Moment hierarchy for the spin-2 Heisenberg model on the stacked Shastry–Sutherland lattice, J = (0.3, 1, 0.5)

Spins 2 sit on the infinite stacked Shastry–Sutherland lattice (identical layers directly above each other). Its 3D cell has four sites (A1 to A4), and A3(0,−1,0) is A3 shifted by (0,−1,0) cells. Each cell's 14 bonds form three symmetry classes:
class 1, J₁ = 0.3: A1–A3, A1–A3(0,−1,0), A1–A4, A1–A4(1,0,0), A2–A3, A2–A3(−1,0,0), A2–A4, A2–A4(0,1,0) (in a layer, making sheets)
class 2, J₂ = 1: A1–A2, A3–A4(1,1,0) (in a layer, making dimers)
class 3, J₃ = 0.5: A1–A1(0,0,1), A2–A2(0,0,1), A3–A3(0,0,1), A4–A4(0,0,1) (between layers, making chains)
H = Σ J Sᵢ·Sⱼ counts each bond once, with ħ = 1. Bound the ground-state energy per site, e.

Bounds and proved ranges are rounded outwards (lower ends down, upper ends up), and a tiny safety margin can shift even round values. Gaps and percentages come from the printed numbers.

Let c₁, c₂, c₃ be the means of ⟨S·S⟩ over each class. Then e = 0.6 c₁ + 0.5 c₂ + 0.5 c₃. Adding angular momenta shows 2c₃ ≥ −10 on a two-arm star (A1, A1(0,0,1), A1(0,0,−1)), c₂ + 2c₃ ≥ −14 on a three-arm star (A1, A2, A1(0,0,1), A1(0,0,−1)) and 2c₁ + c₂ ≥ −9 on a triangle (A1, A2, A4). Multiplying by 0.05, 0.2 and 0.3 and summing gives e ≥ −6.0000.

Any state bounds e from above. These repeat a unit along the given cell vectors, perhaps with commuting or disjoint gates on top, so that interval arithmetic can evaluate them on the infinite lattice.
optimized unit | repeated by | e ≤
eight unentangled spins | (1,0,0) (0,1,1) (0,0,2) | −4.3323
eight spins with 28 commuting gates exp(−iθSᶻSᶻ), one a bond, in local axes | (1,0,0) (0,1,1) (0,0,2) | −4.6882
four 6-site clusters | (1,1,−1) (1,0,2) (1,−1,−1) | −4.6836
four 6-site clusters joined by eight 2-site gates | (1,1,−1) (1,0,2) (1,−1,−1) | −4.7473

The matrix ⟨P†Q⟩ over any list of operators is positive semidefinite in every state. A ground state averaged over symmetries keeps its energy, so entries can be equated under translations and 16 point operations, and many vanish or coincide by spin symmetries and time reversal. Optimizing over the remaining entries, or moments, is a semidefinite program, whose dual certificate is verified in interval arithmetic. The list is centred on A1, with 1 included, and reach is the sum of an operator's sites' distances from the centre, in bonds. For example, with A1, A3, A2 as sites 0 to 2, the matrix's real part, summed over components, includes
P \ Q | S₀ | S₁ | S₂ | iS₀×S₁ | iS₀×S₂
S₀ | 6 | c₁ | c₂ | −c₁ | −c₂
S₁ | c₁ | 6 | c₁ | c₁ | 0
S₂ | c₂ | c₁ | 6 | 0 | c₂
iS₀×S₁ | −c₁ | c₁ | 0 | 36 − c₁ − ⟨(S₀·S₁)²⟩ | 6c₁ − Re⟨(S₀·S₁)(S₀·S₂)⟩
iS₀×S₂ | −c₂ | 0 | c₂ | 6c₁ − Re⟨(S₀·S₁)(S₀·S₂)⟩ | 36 − c₂ − ⟨(S₀·S₂)²⟩

rung | operators added (how many) | moments | e ≥ | relative gap to −4.7473 | uncertified c₁, c₂, c₃ | seconds
1 | Sᵢ to reach 1 (8) | 10 | −6.5401 | 38% | −1.80, −4.92, −6.00 | <0.1
2 | Sᵢ to reach 2 (31) | 43 | −6.5401 | 38% | −1.80, −4.92, −6.00 | <0.1
3 | Sᵢ·Sⱼ on bonds to reach 2 (10) | 64 | −6.5401 | 38% | −1.80, −4.92, −6.00 | <0.1
4 | Sᵢ×Sⱼ on bonds to reach 3 (46) | 318 | −5.0317 | 6.0% | −1.21, −4.25, −4.37 | 0.1
5 | rank-2 SᵢSⱼ on bonds to reach 2 (10) | 318 | −5.0317 | 6.0% | −1.21, −4.25, −4.37 | <0.1
6 | products of spins two steps apart to reach 2 (123) | 1212 | −4.9768 | 4.8% | −1.16, −4.27, −4.29 | 0.9
7 | three-spin products to reach 2 (84) | 1398 | −4.9469 | 4.2% | −1.10, −4.27, −4.30 | 1
8 | Sᵢ to reach 4 (168); products of spins two steps apart to reach 3 (213) | 4395 | −4.9159 | 3.6% | −1.09, −4.25, −4.27 | 26
Rank 2 is the symmetric traceless part of the tensor product, and pairs two steps apart get all three products. Three-spin products live on connected triples, as Sᵢ(Sⱼ·Sₖ) and Sᵢ·(Sⱼ×Sₖ). The levels of a two-arm star require 2c₃ ≥ −10, but rungs 1, 2 and 3 have −12.00, −12.00 and −12.00. Rung 4 has −8.74. Here and below, a list inherits the bound of any list that it contains, where that is higher than its own solve gave.

Starting from rung 7's −4.9469, each group of operators is either dropped or extended by one shell, and the extensions' gains were used to choose rung 8:
operators | e ≥ if dropped | next reach (how many) | moments | e ≥ if extended
Sᵢ | −5.0544 | 3 (81) | 2038 | −4.9312
Sᵢ·Sⱼ on bonds | −4.9677 | 3 (46) | 1679 | −4.9454
Sᵢ×Sⱼ on bonds | −5.0187 | 4 (61) | 1679 | −4.9458
rank-2 SᵢSⱼ on bonds | −4.9469 | 3 (46) | 1679 | −4.9469
products of spins two steps apart | −4.9940 | 3 (213) | 2216 | −4.9425
three-spin products | −4.9768 | not run | – | –
Dropping Sᵢ costs most, 0.1075 or 54% of that rung's gap. Of the extensions that were run, that of Sᵢ gains most, 0.0157 or 7.9% of that rung's gap.

Rung 8 raises the −6.0000 worked out above to −4.9159, with a separate certificate that isn't printed. So −4.9159 ≤ e ≤ −4.7473, which is 0.4150 to 0.5836 below the unentangled state's −4.3323. Minimizing and maximizing a mean under rung 7 and e ≤ −4.7473 bounds it too.
symmetry-averaged mean | rung 8, uncertified | best trial state | proved range
c₁ | −1.093 | −0.749 | −2.054 to −0.208 (valid, but the solve stopped short)
c₂ | −4.252 | −4.398 | −5.264 to −2.626 (valid, but the solve stopped short)
c₃ | −4.268 | −4.198 | −4.710 to −3.481
S·S on A1–A2(1,0,0) (2 steps) | 0.281 | not run | −2.944 to 3.071
S·S on A1–A2(0,0,1) (2 steps) | 3.317 | not run | 2.082 to 3.910
S·S on A1–A2(1,0,1) (3 steps) | −0.270 | not run | −3.265 to 3.022
S·S on A1–A2(1,−1,1) (3 steps) | −3.476 | not run | not run
S·S on A1–A2(1,0,2) (4 steps) | 0.270 | not run | not run

At other values of the spin S, rung 7 and a state with commuting gates, its repeating unit and angles chosen afresh for each row, give these bounds, beside the rung's uncertified means, all divided by S²:
S | e/S² ≥ | e/S² ≤ | relative gap | c₁ | c₂ | c₃ | S·S on A1–A2(1,0,0)
1/2 | −1.7703 | −1.5374 | 15% | −0.14 | −2.26 | −1.11 | 0.03
1 | −1.4018 | −1.2704 | 10% | −0.25 | −1.38 | −1.13 | 0.06
3/2 | −1.2900 | −1.2036 | 7.2% | −0.27 | −1.16 | −1.10 | 0.07
5/2 | −1.2057 | −1.1536 | 4.5% | −0.28 | −1.01 | −1.06 | 0.08
3 | −1.1854 | −1.1415 | 3.8% | −0.28 | −0.98 | −1.05 | 0.08